Intermediate Hamiltonians for the cubic soft-core Coulomb potential in two dimensions

In the continuum in two dimensions, H = −½∇² + V(r) in atomic units, with V(r) = −1/(r³ + 8000)^(1/3). Bound the lowest level E with |m| = 1 and with |m| = 2, by splitting off a solvable Coulomb Hamiltonian H₀ and projecting the rest on N functions. Errors, in brackets, are relative to the binding energy.

Bounds are rounded outwards (lower ones down, upper ones up), and the Sturmians' κ and Z in the safe direction. Errors come from the printed numbers.

Write H = H₀ + W with W > 0. By Cauchy–Schwarz, W ≥ Σ|i⟩(B⁻¹)ᵢⱼ⟨j| for any N functions, where Bᵢⱼ = ⟨i|1/W|j⟩. Bazley takes H₀'s lowest eigenstates, so the levels are bounded below by those of an N×N matrix, but capped at the first level of H₀ that is left out. Ritz's upper bound uses ⟨i|W|j⟩ in place of B⁻¹. Integrals and eigenvalues are enclosed in interval arithmetic, and errors are measured from the middle of a validated node count's interval. The tables give that matrix's lowest eigenvalue, the cap, and the resulting bounds.

For |m| = 1, −0.036158297 < E < −0.036158296, and the next level is between −0.0245342 and −0.0245341. The base potential −1.05/r leaves W = 1.05/r − 1/(8000 + r³)^(1/3). H₀'s levels begin −0.245, −0.0882 and −0.045, and its first two reduced radial functions are r^(3/2) e^(−7r/10) and (1 − 7r/25)r^(3/2) e^(−21r/50). In the first, ⟨1/W⟩ ≈ 3.30480, whose inverse 0.302590 replaces ⟨W⟩ ≈ 0.440090. For N = 2, with normalized functions, B ≈ [[3.304800, −1.674660], [−1.674660, 15.59035]] and B⁻¹ ≈ [[0.320009, 0.0343742], [0.0343742, 0.0678346]].
N | matrix's lowest | cap | lower | Ritz | lower, next level
1 | 0.05759 | −0.0882 | −0.0882 (144%) | 0.196 (642%) | −0.0882 (259%)
2 | −0.03146 | −0.045 | −0.0450 (24%) | −0.0215 (41%) | −0.0450 (83%)
3 | −0.0364202 | −49/1800 | −0.03643 (0.75%) | −0.03592 (0.66%) | −0.0273 (11%)
4 | −0.0362397 | −441/24200 | −0.036240 (0.23%) | −0.036121 (0.10%) | −0.02467 (0.55%)
6 | −0.0361942 | −0.0098 | −0.036195 (0.10%) | −0.036142 (0.045%) | −0.024574 (0.16%)
The cap sets the lower bound on E at N = 1 and 2.

The deeper base −2/r, tuned for N = 6, has the levels −8/9, −0.32 and −8/49. In its lowest state, ⟨1/W⟩ ≈ 0.787243, whose inverse 1.27026 replaces ⟨W⟩ ≈ 1.72779. For N = 2, with normalized functions, B ≈ [[0.787243, −0.312445], [−0.312445, 2.58873]] and B⁻¹ ≈ [[1.33416, 0.161026], [0.161026, 0.405725]].
N | matrix's lowest | cap | lower | Ritz | lower, next level
1 | 0.3814 | −0.32 | −0.320 (785%) | 0.839 (2420%) | −0.320 (1200%)
2 | 0.02415 | −8/49 | −0.164 (354%) | 0.0481 (233%) | −0.164 (568%)
3 | −0.02537 | −8/81 | −0.0988 (173%) | −0.0203 (44%) | −0.0988 (303%)
4 | −0.035169 | −8/121 | −0.0662 (83%) | −0.0343 (5.1%) | −0.0662 (170%)
6 | −0.03616075 | −8/225 | −0.0361608 (0.0069%) | −0.0361559 (0.0066%) | −0.0356 (45%)
The cap sets the lower bound on E at N = 1, 2, 3 and 4.

Bound Coulomb states are not complete, but the Sturmians Sₙ, which are r^(3/2) e^(−κr) times Laguerre polynomials orthonormal in the weight 1/r, are. With a base −Z/r, they make H₀ + ½κ² diagonal, with entries κ(n + 1.5) − Z for n = 0, 1, …. Projecting W on Sₙ/r then proves E ≥ −½κ² if that diagonal plus B⁻¹ is positive, and no omitted entry is negative. Any Z ≥ 1 keeps W positive, and Z is taken about as large as the omitted entries allow. The Ritz column uses its own κ, at which −½κ² is its result. For N = 1, κ = 0.42 and Z = 1.05 give the entries −0.42 and 0, and B⁻¹ ≈ 0.859265 lifts the first to 0.44. For N = 2, κ = 0.3 and Z = 1.05 give the entries −0.6, −0.3 and 0. Then B ≈ [[1.288037, −0.2814281], [−0.2814281, 1.743663]], and the sum [[0.204755, 0.129888], [0.129888, 0.294469]] has determinant 0.043.
N | κ | Z | lower | Sturmian Ritz | time
1 | 0.42 | 1.05 | −0.0882 (144%) | −0.0237 (34%) | 70 ms
2 | 0.3 | 1.05 | −0.0450 (24%) | −0.0332 (8.2%) | 0.2 s
3 | 0.2689224 | 1.21 | −0.0361597 (0.0039%) | −0.03590 (0.71%) | 0.4 s
4 | 0.2689187 | 1.47 | −0.03615864 (0.00095%) | −0.0361572 (0.0030%) | 0.5 s
From below, three Sturmians beat the best result with six bound states.

For |m| = 2, −0.0294294063 < E < −0.0294294062, and the next level is between −0.020049 and −0.020048. With the base −1.05/r, H₀'s levels begin −0.0882, −0.045 and −49/1800, and its first two reduced radial functions are r^(5/2) e^(−21r/50) and (1 − 3r/25)r^(5/2) e^(−3r/10). In the first, ⟨1/W⟩ ≈ 11.56342, whose inverse 0.0864796 replaces ⟨W⟩ ≈ 0.127454. For N = 2, with normalized functions, B ≈ [[11.56342, −7.992765], [−7.992765, 56.00287]] and B⁻¹ ≈ [[0.0959445, 0.0136933], [0.0136933, 0.0198105]].
N | matrix's lowest | cap | lower | Ritz | lower, next level
1 | −0.00172 | −0.045 | −0.0450 (53%) | 0.0393 (234%) | −0.0450 (124%)
2 | −0.030139 | −49/1800 | −0.03014 (2.4%) | −0.0258 (12%) | −0.0273 (36%)
3 | −0.029599 | −441/24200 | −0.02960 (0.58%) | −0.029337 (0.31%) | −0.0213 (6.2%)
4 | −0.0295214 | −441/33800 | −0.029522 (0.31%) | −0.029393 (0.12%) | −0.02054 (2.5%)
6 | −0.0294814 | −441/57800 | −0.029482 (0.18%) | −0.029414 (0.052%) | −0.02029 (1.2%)
The cap sets the lower bound on E at N = 1.

The deeper base −1.8/r, tuned for N = 6, has the levels −0.2592, −162/1225 and −0.08. In its lowest state, ⟨1/W⟩ ≈ 2.681197, whose inverse 0.372968 replaces ⟨W⟩ ≈ 0.468628. For N = 2, with normalized functions, B ≈ [[2.68120, −1.10205], [−1.10205, 7.07928]] and B⁻¹ ≈ [[0.398463, 0.0620298], [0.0620298, 0.150914]].
N | matrix's lowest | cap | lower | Ritz | lower, next level
1 | 0.1138 | −162/1225 | −0.133 (352%) | 0.210 (814%) | −0.133 (563%)
2 | −0.00754 | −0.08 | −0.0800 (172%) | 0.0041 (114%) | −0.0800 (299%)
3 | −0.02714 | −162/3025 | −0.0536 (82%) | −0.0251 (15%) | −0.0536 (167%)
4 | −0.0294039 | −162/4225 | −0.0384 (30%) | −0.029349 (0.27%) | −0.0384 (92%)
6 | −0.0294294603 | −162/7225 | −0.029429461 (0.00019%) | −0.029429331 (0.00026%) | −0.0225 (12%)
The cap sets the lower bound on E at N = 1, 2, 3 and 4.

With Sturmians, the entries are κ(n + 2.5) − Z. For N = 1, κ = 0.3 and Z = 1.05 give the entries −0.3 and 0, and B⁻¹ ≈ 0.607656 lifts the first to 0.31. For N = 2, κ = 0.242679 and Z = 1.09 give the entries −0.4833025, −0.2406235 and 0.0020555. Then B ≈ [[1.790924, −0.6534942], [−0.6534942, 2.620609]], and the sum [[0.1309617, 0.1531774], [0.1531774, 0.1791646]] has determinant 3.8×10⁻⁷.
N | κ | Z | lower | Sturmian Ritz | time
1 | 0.3 | 1.05 | −0.0450 (53%) | −0.0220 (25%) | 0.1 s
2 | 0.242679 | 1.09 | −0.029447 (0.060%) | −0.0283 (3.8%) | 0.4 s
3 | 0.2426164 | 1.33 | −0.0294314 (0.0068%) | −0.029412 (0.059%) | 0.4 s
4 | 0.24260887 | 1.57 | −0.02942954 (0.00045%) | −0.0294249 (0.015%) | 0.5 s
From below, these Sturmians don't beat the best result with six bound states.